Completing the square for a linear rotor in an axial field

(a) A linear rotor has H = L² + V with V = −16 cos²θ − 2 cos⁴θ, in units of its rotational constant. E₀ is its lowest energy. Bound E₀ from below by factorizing H, and from above by a trial state.
(b) As in (a), with V = −16 cos²θ − 6 cos⁴θ.

Bounds are rounded outwards (lower ones down, upper ones up). Gaps, and the percentages by which bounds miss, come from the rounded numbers as printed.

(a) The ground state has no node, so work among functions of θ alone. Here ∇²ψ = ψ″ + ψ′ cot θ, with weight sin θ. With c = cos θ ∈ [−1, 1], V = −2c⁴ − 16c².

For real W(θ), integrating ‖ψ′ + Wψ‖² by parts gives H = A†A + U, with A = d/dθ + W and U = V + div W − W², where div W = W′ + W cot θ. As A†A ≥ 0, E₀ ≥ inf U, and a number lies under U if the difference can be written with no negative term.

With W = ac sin θ, U = (a² − 2)c⁴ + (−a² + 3a − 16)c² − a, and inf U is largest near a = 3.77. For W = 4c sin θ,
  div W = 12c² − 4 and W² = 16c² − 16c⁴
  U = 14c⁴ − 20c² − 4
  U + 78/7 = 14c⁴ − 20c² + 50/7 = 14(c² − 5/7)² ≥ 0
so E₀ ≥ −78/7 > −11.143.

With W = (bc³ + ac) sin θ, U = b²c⁸ + (2ab − b²)c⁶ + (a² − 2ab + 5b − 2)c⁴ + (−a² + 3a − 3b − 16)c² − a, and inf U is largest near a = 5.33 and b = −1.63. For W = (43c/8 − 27c³/16) sin θ,
  div W = −135c⁴/16 + 339c²/16 − 43/8 and W² = −729c⁸/256 + 5373c⁶/256 − 1505c⁴/32 + 1849c²/64
  U = 729c⁸/256 − 5373c⁶/256 + 1171c⁴/32 − 1517c²/64 − 43/8
  U + 85/8 = (1 − c²)[(c² − 2/3)²(203/32 − 729c²/256) + 8(c² − 419/768)² + 1213/24576] ≥ 0
so E₀ ≥ −85/8 = −10.625.

Upper bound. The mean energy of any trial state is at least E₀. Take ψ = 1 + 24c², so that ψ′ = −48c sin θ. Averaging over the normalized measure, ⟨cⁿ⁺²⟩/⟨cⁿ⟩ = (n + 1)/(n + 3) and odd moments vanish, so ⟨c²⟩ = 1/3, ⟨c⁴⟩ = 1/5, ⟨c⁶⟩ = 1/7 and ⟨c⁸⟩ = 1/9. Then
  norm = ⟨576c⁴ + 48c² + 1⟩ = 576/5 + 16 + 1 = 661/5
  kinetic = ⟨−2304c⁴ + 2304c²⟩ = −2304/5 + 768 = 1536/5
  potential = ⟨−1152c⁸ − 9312c⁶ − 770c⁴ − 16c²⟩ = −128 − 9312/7 − 154 − 16/3 = −33970/21
and E₀ ≤ (1536/5 − 33970/21)/(661/5) < −9.912.

A more flexible state does better. Take ψ = 1 + 4c² + 11c⁴, so that ψ′ = (−44c³ − 8c) sin θ. With ⟨c¹⁰⟩ = 1/11 and ⟨c¹²⟩ = 1/13 as well,
  norm = ⟨121c⁸ + 88c⁶ + 38c⁴ + 8c² + 1⟩ = 121/9 + 88/7 + 38/5 + 8/3 + 1 = 11744/315
  kinetic = ⟨−1936c⁸ + 1232c⁶ + 640c⁴ + 64c²⟩ = −1936/9 + 176 + 128 + 64/3 = 992/9
  potential = ⟨−242c¹² − 2112c¹⁰ − 1484c⁸ − 624c⁶ − 130c⁴ − 16c²⟩ = −242/13 − 192 − 1484/9 − 624/7 − 26 − 16/3 = −406208/819
and E₀ ≤ (992/9 − 406208/819)/(11744/315) = −49365/4771 < −10.346.

So −10.625 ≤ E₀ ≤ −10.346, a gap of 3.7% of the zero-point energy (7.64). Numerically (uncertified) E₀ ≈ −10.3624. On the same scale the lower bounds −11.143 and −10.625 miss it by 10% and 3.4%, and the upper bounds −9.912 and −10.346 by 5.9% and 0.21%. In the numerical state, and for the last W, ⟨A†A⟩ makes up 15% of E₀ + 85/8 and ⟨U + 85/8⟩ the other 85%.

(b) With c = cos θ ∈ [−1, 1], V = −6c⁴ − 16c².

With W = ac sin θ, U = (a² − 6)c⁴ + (−a² + 3a − 16)c² − a, and inf U is largest near a = 4.48. For W = (9c/2) sin θ,
  div W = 27c²/2 − 9/2 and W² = 81c²/4 − 81c⁴/4
  U = 57c⁴/4 − 91c²/4 − 9/2
  U + 68/5 = 57c⁴/4 − 91c²/4 + 91/10 = (455/32)(c² − 4/5)² + c⁴/32 ≥ 0
so E₀ ≥ −68/5 = −13.6.

With W = (bc³ + ac) sin θ, U = b²c⁸ + (2ab − b²)c⁶ + (a² − 2ab + 5b − 6)c⁴ + (−a² + 3a − 3b − 16)c² − a, and inf U is largest near a = 6.08 and b = −1.65. For W = (37c/6 − 7c³/4) sin θ,
  div W = −35c⁴/4 + 95c²/4 − 37/6 and W² = −49c⁸/16 + 1183c⁶/48 − 1073c⁴/18 + 1369c²/36
  U = 49c⁸/16 − 1183c⁶/48 + 1615c⁴/36 − 545c²/18 − 37/6
  U + 79/6 = (1 − c²)[(c² − 2/3)²(27/2 − 49c²/16) + 4(c² − 1/2)² + c²/12] ≥ 0
so E₀ ≥ −79/6 > −13.167.

Upper bound. Take ψ = 1 + 119c²/2, so that ψ′ = −119c sin θ. Averaging over the normalized measure, ⟨cⁿ⁺²⟩/⟨cⁿ⟩ = (n + 1)/(n + 3) and odd moments vanish, so ⟨c²⟩ = 1/3, ⟨c⁴⟩ = 1/5, ⟨c⁶⟩ = 1/7 and ⟨c⁸⟩ = 1/9. Then
  norm = ⟨14161c⁴/4 + 119c² + 1⟩ = 14161/20 + 119/3 + 1 = 44923/60
  kinetic = ⟨−14161c⁴ + 14161c²⟩ = −14161/5 + 14161/3 = 28322/15
  potential = ⟨−42483c⁸/2 − 57358c⁶ − 1910c⁴ − 16c²⟩ = −14161/6 − 8194 − 382 − 16/3 = −21883/2
and E₀ ≤ (28322/15 − 21883/2)/(44923/60) < −12.091.

A more flexible state does better. Take ψ = 1 + 2c² + 18c⁴, so that ψ′ = (−72c³ − 4c) sin θ. With ⟨c¹⁰⟩ = 1/11 and ⟨c¹²⟩ = 1/13 as well,
  norm = ⟨324c⁸ + 72c⁶ + 40c⁴ + 4c² + 1⟩ = 36 + 72/7 + 8 + 4/3 + 1 = 1189/21
  kinetic = ⟨−5184c⁸ + 4608c⁶ + 560c⁴ + 16c²⟩ = −576 + 4608/7 + 112 + 16/3 = 4192/21
  potential = ⟨−1944c¹² − 5616c¹⁰ − 1392c⁸ − 664c⁶ − 70c⁴ − 16c²⟩ = −1944/13 − 5616/11 − 464/3 − 664/7 − 14 − 16/3 = −929870/1001
and E₀ ≤ (4192/21 − 929870/1001)/(1189/21) < −12.881.

So −13.167 ≤ E₀ ≤ −12.881, a gap of 3.1% of the zero-point energy (9.08). Numerically (uncertified) E₀ ≈ −12.9228. On the same scale the lower bounds −13.600 and −13.167 miss it by 7.5% and 2.7%, and the upper bounds −12.091 and −12.881 by 9.2% and 0.46%. In the numerical state, and for the last W, ⟨A†A⟩ makes up 15% of E₀ + 79/6 and ⟨U + 79/6⟩ the other 85%.